Four estimates tested against bounds for the Bose–Hubbard model on a cube

The bonds ⟨ij⟩ are 1–2, 1–4, 1–5, 2–3, 2–6, 3–4, 3–7, 4–8, 5–6, 5–8, 6–7, 7–8. N bosons have H = −Σ t(bᵢ†bⱼ + bⱼ†bᵢ) + Σ U nᵢ(nᵢ − 1)/2. On which side of the lowest eigenvalue E₀ do the usual estimates from three moments of a state φ fall?
  (a) N = 3; t = 3; U = 2; φ is built from a configuration of lowest energy
  (b) N = 3; t = 1; U = 20; φ is spread over all configurations

Bounds are rounded outwards (lower ones down, upper ones up), while estimates and Ritz values are rounded to the nearest. Percentages come from the rounded numbers as printed.

(a) Use the symmetric wavefunction ψ of the N positions, labelled by the sites' occupations. A hop from a site with n bosons then carries a factor n. No off-diagonal element is positive, so by Perron–Frobenius some ground state is nonnegative and has every symmetry. Up to the site permutations (1 2 3 7 8 5)(4 6), (1 3)(5 7) and (1 6)(4 7), the amplitudes (with their weights) are ψ₁ on 30000000 (8), ψ₂ on 21000000 (72), ψ₃ on 20100000 (72), ψ₄ on 20000010 (24), ψ₅ on 11100000 (144), ψ₆ on 11000010 (144), ψ₇ on 10100100 (48). The weight w counts the configurations that share an amplitude, times N!/Π nᵢ!. H is symmetric for the squared norm Σ wψ², and ⟨H⟩ = Σ wψ(Hψ)/Σ wψ². On the amplitudes, H acts as
  (Hψ)₁ = 6ψ₁ − 27ψ₂
  (Hψ)₂ = −3ψ₁ − 4ψ₂ − 6ψ₃ − 12ψ₅
  (Hψ)₃ = −6ψ₂ + 2ψ₃ − 3ψ₄ − 12ψ₅ − 6ψ₆
  (Hψ)₄ = −9ψ₃ + 2ψ₄ − 18ψ₆
  (Hψ)₅ = −6ψ₂ − 6ψ₃ − 6ψ₅ − 6ψ₆ − 3ψ₇
  (Hψ)₆ = −3ψ₃ − 3ψ₄ − 6ψ₅ − 9ψ₆ − 6ψ₇
  (Hψ)₇ = −9ψ₅ − 18ψ₆

φ = (0, 0, 0, 0, 1, 0, 0) has Hφ = (0, −12, −12, 0, −6, −6, −9) and H²φ = (324, 192, 156, 216, 243, 180, 162). Its means of H, H² and H³ are −864/144, 34992/144, −736128/144, so its energy is η = −6, with variance σ² = 207 and third central moment κ = −1170. In the span of φ and Hφ, the Ritz values are η + y ± √(y² + σ²) with y = κ/(2σ²), here −203/23 ± √(4225/529 + 207) ≈ −23.489, 5.836, and φ's squared overlap with the lower state is p = [1 + y/√(y² + σ²)]/2 ≈ 0.404.

For any positive ψ, the lowest level is a weighted average of the entry-by-entry ratios Hψ/ψ, as the overlap of ψ with that nonnegative ground state shows. So the least ratio is a lower bound (Barta), while ⟨H⟩ is an upper bound. ψ = (40, 48, 51, 52, 54, 56, 57) gives Hψ = (−1056, −1266, −1326, −1363, −1425, −1479, −1494), with ratios of about −26.4, −26.375, −26, −26.21, −26.39, −26.41, −26.21. The least gives E₀ ≥ −1479/56 ≥ −26.4108, and ⟨H⟩ = (−337920 − 4375296 − 4869072 − 1701024 − 11080800 − 11926656 − 4087584)/(12800 + 165888 + 187272 + 64896 + 419904 + 451584 + 155952) ≤ −26.3172.

Hence −26.4108 ≤ E₀ ≤ −26.3172, a gap of 0.36% of the trial energy's depth below the best unsymmetrized configuration (at 0). Numerically (uncertified) E₀ ≈ −26.3178, so the lower bound has over 99% of the slack.

Set against that enclosure, the estimates from φ (with the Ritz values and p unrounded) are
  Weinstein, η − σ: −20.387, above E₀
  Temple, η − σ²/(β − η) with the upper Ritz value for β: −23.489, above E₀
  Davidson, which multiplies the lower Ritz value's gain on η by 2 − p: −33.918, below E₀
  connected moments, η − σ⁴/κ: 30.623, above E₀
Temple's formula has returned the lower Ritz value, an upper bound: it needs a β that is at most the second level. Weinstein's interval η ± σ always holds some level, but here not the lowest.

(b) Now
  (Hψ)₁ = 60ψ₁ − 9ψ₂
  (Hψ)₂ = −ψ₁ + 18ψ₂ − 2ψ₃ − 4ψ₅
  (Hψ)₃ = −2ψ₂ + 20ψ₃ − ψ₄ − 4ψ₅ − 2ψ₆
  (Hψ)₄ = −3ψ₃ + 20ψ₄ − 6ψ₆
  (Hψ)₅ = −2ψ₂ − 2ψ₃ − 2ψ₅ − 2ψ₆ − ψ₇
  (Hψ)₆ = −ψ₃ − ψ₄ − 2ψ₅ − 3ψ₆ − 2ψ₇
  (Hψ)₇ = −3ψ₅ − 6ψ₆

φ = (1, 1, 1, 1, 1, 1, 1) has Hφ = (51, 11, 11, 11, −9, −9, −9) and H²φ = (2961, 161, 241, 241, 1, 41, 81). Its means of H, H² and H³ are −768/512, 68352/512, 1500672/512, so η = −3/2, with σ² = 525/4 and κ = 3525. The Ritz values are 167/14 ± √(8836/49 + 525/4) ≈ −5.723, 29.580, and p ≈ 0.880.

ψ = (1, 6, 9, 11, 33, 45, 52) gives Hψ = (6, −43, −65, −77, −238, −325, −369), with ratios of about 6, −7.17, −7.22, −7, −7.21, −7.22, −7.10. The least gives E₀ ≥ −65/9 ≥ −7.2223, and ⟨H⟩ = (48 − 18576 − 42120 − 20328 − 1130976 − 2106000 − 921024)/(8 + 2592 + 5832 + 2904 + 156816 + 291600 + 129792) ≤ −7.1902.

Hence −7.2223 ≤ E₀ ≤ −7.1902, a gap of 0.45% of the trial energy's depth below the best unsymmetrized configuration (at 0). Numerically E₀ ≈ −7.1906, so the lower bound has 99% of the slack.

Set against that enclosure, the estimates from φ (with the Ritz values and p unrounded) are
  Weinstein: −12.956, below E₀
  Temple: −5.723, above E₀
  Davidson: −6.228, above E₀
  connected moments: −6.387, above E₀